Classical Heisenberg spins on the diamond chain, with J₁, J₁′ and J₂

The infinite diamond chain has sites (0,1) of type A and (1,0), (1,2) of type B, repeated with period (2,0), with metric R² = 3x² + y². Each site has a classical unit vector S in three dimensions, and H = Σ J Sᵢ·Sⱼ, counting each pair once, with couplings labelled by symmetry class.

class | R² | example | pairs per site
1 | 4 | (0,1) to (1,0), A–B | 4/3
1′ | 4 | (1,0) to (1,2), B–B | 1/3
2 | 12 | (−1,0) to (1,0), B–B | 2/3

Bound the ground-state energy per site, E₀, for (J₁, J₁′, J₂) = (5, 2, 4), (−10, 11, 3), (10, 6, 9) and (−8, 5, 5).

Decimal bounds are rounded outwards (lower ones down, upper ones up). Gaps come from the printed bounds.

The Luttinger–Tisza method relaxes |S| = 1 on every site to ⟨|S|²⟩ = 1 on average. The energy is then a quadratic form in Fourier modes, so E₀ ≥ min λ(k), where λ is the lowest eigenvalue of Λ = ½ Σ J e^(ik·r), summed over the separations r from one sublattice to another. Here k·r = ux, and the sublattices are those of (0,1), (1,0) and (1,2). The nonzero upper entries are
Λ₁₂ = Λ₁₃ = J₁ cos u
Λ₂₂ = Λ₃₃ = J₂ cos 2u
Λ₂₃ = (1/2)J₁′

Symmetric points of the zone, with some exact eigenvalues, are:
k₁ = 0°: (2J₂ − J₁′)/2, and two more
k₂ = 90°: (−J₁′ − 2J₂)/2, (J₁′ − 2J₂)/2, 0

For (5, 2, 4), in terms of each class's mean C = ⟨Sᵢ·Sⱼ⟩, the energy per site is E = (20/3)C₁ + (2/3)C₁′ + (8/3)C₂ ≥ −10. A squared sum of the spins a, b, c, … of a cluster is never negative, and averaging it over the cluster's symmetry images constrains these means. Brackets give the classes of its pairs. Elaborate squares can do better than simple ones, but are listed only where they match the best bound from λ.
On the triangle a (−1,0), b (1,0), c (0,1) [ac, bc in class 1; ab in 2], L₁ = ⟨|a + b + c|²⟩ = 3 + 4C₁ + 2C₂ ≥ 0.
On the equilateral triangle a (1,0), b (0,1), c (1,2) [ab, bc in 1; ac in 1′], L₂ = ⟨|a + b + c|²⟩ = 3 + 4C₁ + 2C₁′ ≥ 0. So E + 5 = (4/3)L₁ + (1/3)L₂ ≥ 0.
In floating point, λ = −5, −5 at the symmetric points. The least found is −5, at k₁ and k₂.
Coplanar spins at azimuth k·r + φ on the site at r (one φ for each sublattice), with k = 51.3°, φ = (0°, 180°, 180°), all at polar angle 90° (as whenever none is given), have C = (−0.62524, 1, −0.21814) and E ≤ −4.0833. Coplanar spins with k = 90°, φ = (0°, 0°, 180°) and polar angles (180°, 60°, 60°) have C = (−1/2, −1/2, −1/2) and E = −5. So E₀ = −5. Relative to the size of the upper bound, the gaps were 100% (bonds) and 0 (squares).

For (−10, 11, 3), E = −(40/3)C₁ + (11/3)C₁′ + 2C₂ ≥ −19.
On the sites of L₂, ⟨|2b − a − c|²⟩ = 6 − 8C₁ + 2C₁′, so L₃ = 3 − 4C₁ + C₁′ ≥ 0.
On the sites of L₂, L₄ = ⟨|a − b + c|²⟩ = 3 − 4C₁ + 2C₁′ ≥ 0.
On the sites of L₁, L₅ = ⟨|a + b − c|²⟩ = 3 − 4C₁ + 2C₂ ≥ 0. So E + 10 = L₃ + (4/3)L₄ + L₅ ≥ 0.
Here λ = −10.5169, −17/2 at the symmetric points. The least found is −10.5169, at k₁. That is weaker than the bound so far. The eigenvector at 0° would need |S|² = (1.932, 0.534, 0.534) on the sublattices.
Lyons and Kaplan fix ⟨|S|²⟩ on each type of site, so a shift of Λ’s diagonal that sums to zero costs unit spins nothing. Adding 109/50 on A and −109/100 on B lifts the least λ to −9.5900, at k₂. A grid of N steps along each reciprocal period misses at most B(2π/N)²/8, where B sums bounds on Λ's second derivatives in those phases. With B = 11/2, the grid N = 8192 (refined only where needed, in interval arithmetic) has the least λ = −9.5900, and so proves E₀ ≥ −9.5901.
Coplanar spins with k = 180°, φ = (0°, −155.4°, 155.4°) have C = (0.909236, 0.653421, 1) and E ≤ −7.7272. Coplanar spins with k = 90°, φ = (0°, 180°, 0°) and polar angles (180°, 126°, 126°) have C = (0.587785, −0.309017, −0.309017) and E ≤ −9.5882. So −9.5901 ≤ E₀ ≤ −9.5882. The gaps were 98% (bonds), 4.3% (squares) and 0.020% (Lyons–Kaplan).

For (10, 6, 9), E = (40/3)C₁ + 2C₁′ + 6C₂ ≥ −64/3. Better, E + 34/3 = 3L₁ + (1/3)L₂ + (4/3)(1 + C₁′) ≥ 0.
Here λ = −9.3623, −12 at the symmetric points. The least found is −12, at k₂. That is weaker than the bound so far. The eigenvector at 90° would need |S|² = (0, 3/2, 3/2) on the sublattices.
Adding −22/9 on A and 11/9 on B lifts the least λ to −97/9, at k₁ and k₂. With B = 23/2, the grid N = 8192 has the least λ = −97/9, and so proves E₀ ≥ −10.7778.
Coplanar spins with k = 90°, φ = (0°, 180°, 0°) have C = (0, −1, −1) and E = −8. Coplanar spins with k = 90°, φ = (0°, 0°, 180°) and polar angles (0°, 114.6°, 114.6°) have C = (−0.41628, −0.65342, −0.65342) and E ≤ −10.7777. So −10.7778 ≤ E₀ ≤ −10.7777. The gaps were 98% (bonds), 5.2% (squares) and 0.00093% (Lyons–Kaplan, all from the grid and rounding).

For (−8, 5, 5), E = −(32/3)C₁ + (5/3)C₁′ + (10/3)C₂ ≥ −47/3. Better, E + 8 = (1/3)L₃ + (2/3)L₄ + (5/3)L₅ ≥ 0.
Here λ = −8.1690, −15/2 at the symmetric points. The least found is −8.1690, at k₁. That is weaker than the bound so far. The eigenvector at 0° would need |S|² = (1.972, 0.514, 0.514) on the sublattices.
Adding 17/25 on A and −17/50 on B lifts the least λ to −7.8485, at k₁. With B = 7, the grid N = 8192 has the least λ = −7.8485, and so proves E₀ ≥ −7.8486.
Coplanar spins with k = −36.9°, φ = (0°, 0°, 0°) have C = (0.799685, 1, 0.278991) and E ≤ −5.9333. Coplanar spins with k = 90°, φ = (0°, 0°, 180°) and polar angles (0°, 57.8°, 57.8°) have C = (0.532876, −0.432086, −0.432086) and E ≤ −7.8444. So −7.8486 ≤ E₀ ≤ −7.8444. The gaps were 99.7% (bonds), 2.0% (squares) and 0.054% (Lyons–Kaplan).